The low levels of LiHe₆H₄¹⁸⁺ as a centred octahedron with a larger concentric tetrahedron

Nucleus 1 (charge 3) is at the origin; nuclei 2–7 (charge 2) are 0.64 from the origin along ±x, ±y and ±z; nuclei 8–11 (charge 1) are 0.96 from the origin along (1,1,1), (1,−1,−1), (−1,1,−1) and (−1,−1,1). They are held fixed. An electron in ℝ³, at distances r₁, …, r₁₁ from them, has H = −½Δ − 3/r₁ − 2/r₂ − … − 2/r₇ − 1/r₈ − 1/r₉ − 1/r₁₀ − 1/r₁₁ in atomic units. Which levels lie below −12.5, and in what order?

Bounds are rounded outwards (lower ones down, upper ones up). Gaps come from the printed bounds.

The point group Td makes the sites within {2–7} and {8–11} equivalent. Its 5 symmetry sectors are named here by a function that belongs to each, about the centroid, (s) being the invariant one; (x²−y²) is 2-fold, and (x,y,z) and (z(x²−y²)) are 3-fold. The second level of (s) is called 2(s). One s orbital on each of the 11 sites spans 3×(s), 2×(x,y,z) and (x²−y²), and the 33 p orbitals span 2×(s), 6×(x,y,z), 2×(x²−y²) and 3×(z(x²−y²)).

The table gives the distances Rᵢⱼ and, from their unrounded values, the potential of the other charges Zⱼ and ⟨H⟩ (rounded up) in each nucleus's own 1s orbital.
site | to 1 | to 2–7 | to 8–11 | Σ Zⱼ/Rᵢⱼ | 1s energy
1 | – | 0.64 (×6) | 0.96 (×4) | 22.9 | −26.1
2 | 0.64 | 0.905 (×4), 1.28 | 0.789 (×2), 1.43 (×2) | 19.0 | −19.2
8 | 0.96 | 0.789 (×3), 1.43 (×3) | 1.57 (×3) | 16.8 | −12.8

By Birman–Schwinger, the levels below −(5)²/2 are as many as the eigenvalues above 5 of Σ ZᵢPᵢₙ/n, where Zᵢ is site i's charge and Pᵢₙ projects on its shell n of Sturmians (hydrogen orbitals with exponent 5) in the inner product of −½Δ + 12.5. Past shell N, replacing 1/n by 0 can only lower that count, and by 1/(N+1) only raise it. The larger count is finite once 19/(N+1) < 5, from N = 3 on. Interval arithmetic gives these numbers of levels in each sector, and of states in all:
N | (s) | (x,y,z) | (x²−y²) | others | states | time
2 | ≥1 | ≥0 | ≥0 | ≥0 | ≥1 | 8 ms
3 | 1–8 | 1–8 | 0–3 | 0–2 | 4–44 | 30 ms
4 | 1–3 | 1–4 | 0–1 | 0 | 4–17 | 30 ms
6 | 2 | 2 | 1 | 0 | 10 | 70 ms
So exactly 10 states, not counting spin, lie below −12.5.

Moving the exponent from 5 until a count changes encloses each level E.
level | N=4 (0.1 s) | N=8 (0.3 s) | N=12 (2.5 s) | functions | last gap/(−E)
1(s) | [−27.4, −24.5] | [−26.94, −26.81] | [−26.907, −26.866] | 403 | 0.2%
2(s) | [−18.2, −12.3] | [−16.82, −16.55] | [−16.754, −16.689] | 403 | 0.4%
1(x,y,z) | [−20.5, −16.6] | [−19.938, −19.849] | [−19.917, −19.892] | 989 | 0.1%
2(x,y,z) | [−15.0, −9.9] | [−14.162, −14.100] | [−14.1533, −14.1455] | 989 | 0.06%
1(x²−y²) | [−17.2, −10.7] | [−15.82, −15.58] | [−15.761, −15.705] | 595 | 0.4%
Of 8 pairs of levels in different sectors, these columns order 3, 8 and 8. N = 12 proves 1(s) < 1(x,y,z) < 2(s) < 1(x²−y²) < 2(x,y,z).

The first excitation, to 1(x,y,z), costs between 6.94 and 7.02.

With all lengths times 2, N = 12 gives 1(s) in [−16.03, −15.86], 1(x,y,z) in [−12.150, −12.099], 2(s) in [−11.64, −11.47], 1(x²−y²) in [−10.98, −10.85] and 2(x,y,z) in [−9.448, −9.435]. So these levels have the same order at both sizes.